Energy bounds for the spin-½ XX chain with bonds from the substitution A → AB, B → AABA

An infinite chain has spins Sₙ of length ½ (ħ = 1). A bond of type A adds 0.5 (SˣₙSˣₙ₊₁ + SʸₙSʸₙ₊₁) to H, and one of type B adds SˣₙSˣₙ₊₁ + SʸₙSʸₙ₊₁. The letters are those of the infinite word that A → AB, B → AABA generates. Bound the ground-state energy per site, e.

Bounds are rounded outwards (lower ones down, upper ones up). Gaps come from the printed bounds.

The word begins ABAABAABABAABAABABAABAAB. The letter counts transform by [[1, 3], [1, 1]], with leading eigenvalue 1 + √3, so A and B have frequencies (3 − √3)/2 and (−1 + √3)/2. Counting longer words in the substituted ones gives theirs likewise. Share each term equally among the windows of three spins that hold it. H is the sum of the windows' operators, so e is at least the mean of their lowest levels.

bonds | frequency | operator | lowest level
AA | 2 − √3 | 0.25 (Sˣ₁Sˣ₂ + Sʸ₁Sʸ₂) + 0.25 (Sˣ₂Sˣ₃ + Sʸ₂Sʸ₃) | −√2/8 ≈ −0.1768
AB | (−1 + √3)/2 | 0.25 (Sˣ₁Sˣ₂ + Sʸ₁Sʸ₂) + 0.5 (Sˣ₂Sˣ₃ + Sʸ₂Sʸ₃) | −√5/8 ≈ −0.2795
BA | (−1 + √3)/2 | 0.5 (Sˣ₁Sˣ₂ + Sʸ₁Sʸ₂) + 0.25 (Sˣ₂Sˣ₃ + Sʸ₂Sʸ₃) | −√5/8 ≈ −0.2795

So e ≥ −0.2520.

On four spins equal shares give −0.2612. Shares may depend on the word, if they still add up along the chain. These optimized and rounded ones do better:

bonds | frequency | operator | lowest level
AAB | 2 − √3 | 0.5 (Sˣ₂Sˣ₃ + Sʸ₂Sʸ₃) + 0.5 (Sˣ₃Sˣ₄ + Sʸ₃Sʸ₄) | −√2/4 ≈ −0.35355
ABA | (−1 + √3)/2 | 0 | 0
BAA | 2 − √3 | 0.5 (Sˣ₁Sˣ₂ + Sʸ₁Sʸ₂) + 0.5 (Sˣ₂Sˣ₃ + Sʸ₂Sʸ₃) | −√2/4 ≈ −0.35355
BAB | (−5 + 3√3)/2 | 0.5 (Sˣ₁Sˣ₂ + Sʸ₁Sʸ₂) + 0.5 (Sˣ₂Sˣ₃ + Sʸ₂Sʸ₃) + 0.5 (Sˣ₃Sˣ₄ + Sʸ₃Sʸ₄) | −√5/4 ≈ −0.55902

So e ≥ −0.2443.

On five spins equal shares give −0.2438. These optimized and rounded ones do better:

bonds | frequency | operator | lowest level
AABA | 2 − √3 | 0.05 (Sˣ₁Sˣ₂ + Sʸ₁Sʸ₂) + 0.15 (Sˣ₂Sˣ₃ + Sʸ₂Sʸ₃) + 0.3 (Sˣ₃Sˣ₄ + Sʸ₃Sʸ₄) + 0.1 (Sˣ₄Sˣ₅ + Sʸ₄Sʸ₅) | −0.2053
ABAA | 2 − √3 | 0.1 (Sˣ₁Sˣ₂ + Sʸ₁Sʸ₂) + 0.3 (Sˣ₂Sˣ₃ + Sʸ₂Sʸ₃) + 0.15 (Sˣ₃Sˣ₄ + Sʸ₃Sʸ₄) + 0.05 (Sˣ₄Sˣ₅ + Sʸ₄Sʸ₅) | −0.2053
ABAB | (−5 + 3√3)/2 | 0.1 (Sˣ₁Sˣ₂ + Sʸ₁Sʸ₂) + 0.4 (Sˣ₂Sˣ₃ + Sʸ₂Sʸ₃) + 0.15 (Sˣ₃Sˣ₄ + Sʸ₃Sʸ₄) + 0.1 (Sˣ₄Sˣ₅ + Sʸ₄Sʸ₅) | −(2 + √77)/40 ≈ −0.2694
BAAB | 2 − √3 | 0.2 (Sˣ₁Sˣ₂ + Sʸ₁Sʸ₂) + 0.2 (Sˣ₂Sˣ₃ + Sʸ₂Sʸ₃) + 0.2 (Sˣ₃Sˣ₄ + Sʸ₃Sʸ₄) + 0.2 (Sˣ₄Sˣ₅ + Sʸ₄Sʸ₅) | −(1 + √3)/10 ≈ −0.2732
BABA | (−5 + 3√3)/2 | 0.1 (Sˣ₁Sˣ₂ + Sʸ₁Sʸ₂) + 0.15 (Sˣ₂Sˣ₃ + Sʸ₂Sʸ₃) + 0.4 (Sˣ₃Sˣ₄ + Sʸ₃Sʸ₄) + 0.1 (Sˣ₄Sˣ₅ + Sʸ₄Sʸ₅) | −(2 + √77)/40 ≈ −0.2694

So e ≥ −0.2361.

From above, cut the chain into blocks in symmetrized ground states, so that cut bonds average to zero. For example, open blocks have ground energies −0.250 for A, −0.500 for B, −0.791 for AAB, −0.707 for ABA and −1.031 for BAB. Optimized cuts give e ≤ −0.182 for blocks of up to 2 spins, −0.213 for 4, −0.218 for 6, −0.22159 for 8, −0.2221 for 10, −0.2232 for 12 and −0.2241 for 14. With up to six, the main blocks are BAABA (51% of the spins), ABAAB (29%) and BAB (20%). After 7 substitutions A and B become blocks of 896 and 1552 spins that tile the chain with the frequencies of A and B. On them, matrix-product states of bond dimension 16 have energies of at most −203.70 and −353.27, so the mean energy over the mean length gives e ≤ −0.2274.

In the optimized lower bounds below, each window may pass to the next any operator on their common spins, which can beat the shares printed above. A gap is the distance to −0.2274, as a fraction of |e| ≈ 0.2274.

spins | words | equal shares | gap | optimized | gap | time
3 | 3 | −0.2520 | 11% | −0.252 | 11% | 0.1 s
4 | 4 | −0.2612 | 15% | −0.2443 | 7.4% | 0.2 s
5 | 5 | −0.2438 | 7.2% | −0.2359 | 3.7% | 0.3 s
6 | 6 | −0.247 | 8.6% | −0.2340 | 2.9% | 1 s
7 | 7 | −0.240 | 5.5% | −0.2313 | 1.7% | 6 s

Hence −0.2313 ≤ e ≤ −0.2274. The lower bound comes from the optimized windows of seven spins in this table, by a separate certificate that is not printed.